Bounds on the charge gap of o-terphenyl in the extended Hubbard model

The molecule is C₁₈H₁₄, with the SMILES c1ccc(-c2ccccc2-c2ccccc2)cc1. Its 18 carbons, numbered in that order, have one π orbital each, and the 20 bonds are 1–2–…–16, 17–18, 1–18, 4–17, 5–10 and 11–16. The Hamiltonian is H = −Σ tᵢⱼhᵢⱼ + U Σ nᵢ↑nᵢ↓ + V Σ (nᵢ − 1)(nⱼ − 1), where hᵢⱼ = Σσ (c†ᵢσ cⱼσ + h.c.) hops along a bond. The hopping tᵢⱼ is 0.9 on 4–5 and 10–11, and 1 on the other bonds, with U = 8 and V = 1.5 on the bonds.

E(N) is the lowest energy of this finite lattice model with N π electrons and any spin. We bound Δ = E(19) + E(17) − 2E(18), the model's ionization energy less its electron affinity.

Bounds are rounded outwards (lower ones down, upper ones up). Differences and percentages come from the printed numbers.

The Hückel levels are ±2.3393, ±2.0639, ±1.8640, ±1.3101, ±1.2572, ±1 (twice), ±0.8371 and ±0.6447, so 18 free electrons close a shell below a gap of 1.2894. The graph is bipartite, so particle–hole symmetry gives E(19) = E(17) + 8.

energy | N = 17 | N = 18 | N = 19 | second difference
free electrons | −23.9879 | −24.6326 | −23.9879 | 1.2894
best determinant found (upper bounds) | −6.943 | −5.833 | 1.057 | 5.780
matrix-product state (upper bounds) | −9.311 | −7.619 | −1.311 | 4.616

To prove Δ > 0, lower bounds on E(17) and E(19) must add up to more than 2×(−7.619) = −15.238. For each N we minimize ⟨H⟩ over moments for which ⟨A†B⟩ is a positive semidefinite matrix and ⟨A†(Σnᵢ − N)⟩ = 0, averaging over the eight permutations of the atoms that preserve H, and verify the dual solution in interval arithmetic. For N = 17 and 19 every multiplet has a member with total Sᶻ = ½, so that is fixed too. Rung 0 draws A and B from 1, cᵢσ, nᵢ, nᵢ↑nᵢ↓, cᵢ↑cᵢ↓ and the spins Sᵢ, and each later rung adds a family, all together with adjoints, spin-rotated images and i ↔ j.

rung | added | most moments | seconds | E(17) ≥ | E(18) ≥ | E(19) ≥ | Δ ≥ | Δ ≤
0 | – | 670 | 1.6 | −25.495 | −24.633 | −17.495 | −27.752 | 38.644
1 | nᵢ↓cᵢ↑ on the 18 atoms | 964 | 2.5 | −15.215 | −12.074 | −7.215 | −7.192 | 13.526
2 | c†ᵢσ cⱼσ′ and cᵢσ cⱼσ′ on the 20 bonds | 2718 | 43 | −12.545 | −9.798 | −4.545 | −1.852 | 8.974
3 | Sᶻᵢcⱼ↑ + S⁻ᵢcⱼ↓ on the 20 bonds | 3784 | 69 | −11.804 | −8.799 | −3.804 | −0.370 | 6.976

No rung decides the sign of Δ, which the trial states put at 4.616. The last brackets on the three energies are 2.493, 1.180 and 2.493 wide, which makes that on Δ 7.346 wide, or 159% of the trial states' |Δ|.

Rung 2 gives these bounds when it is told less about the sector.

rung 2 with | E(17) ≥ | E(18) ≥ | E(19) ≥ | Δ ≥ | Δ ≤
no condition on Sᶻ | −12.650 | −9.798 | −4.650 | −2.062 | 8.974
only ⟨Σnᵢ⟩ = N | −12.650 | −9.798 | −4.650 | −2.062 | 8.974

These are some of the last rung's uncertified moments, with the symmetry-averaged trial states' in brackets.

moment | N = 17 | N = 18 | N = 19
⟨n₁⟩ | 0.949 (0.969) | 1.000 (1.000) | 1.051 (1.031)
⟨n₂⟩ | 0.951 (0.975) | 1.000 (1.000) | 1.050 (1.025)
⟨n₃⟩ | 0.946 (0.957) | 1.000 (1.000) | 1.054 (1.043)
⟨n₄⟩ | 0.932 (0.916) | 1.000 (1.000) | 1.068 (1.084)
⟨n₅⟩ | 0.931 (0.866) | 1.000 (1.000) | 1.069 (1.134)
⟨n₆⟩ | 0.945 (0.945) | 1.000 (1.000) | 1.055 (1.055)
⟨n₇⟩ | 0.950 (0.939) | 1.000 (1.000) | 1.050 (1.061)
Σ⟨nᵢ↑nᵢ↓⟩ | 0.846 (0.925) | 1.096 (1.005) | 1.846 (1.925)

For other values of V rung 2 gives:

V | E(17) | E(18) | E(19) | Δ ≥ | trial Δ | Δ ≤
0 | [−10.737, −8.101] | [−8.361, −6.404] | [−2.737, −0.101] | −0.666 | 4.606 | 8.520
1 | [−11.875, −8.848] | [−9.267, −7.166] | [−3.875, −0.848] | −1.418 | 4.636 | 8.838
2 | [−13.277, −9.859] | [−10.388, −8.137] | [−5.277, −1.859] | −2.280 | 4.556 | 9.058
4 | [−20.938, −16.976] | [−17.614, −15.189] | [−12.938, −8.976] | −3.498 | 4.426 | 9.276
8 | [−86.048, −82.190] | [−90.325, −90.031] | [−78.048, −74.277] | 15.966 | 23.595 | 24.183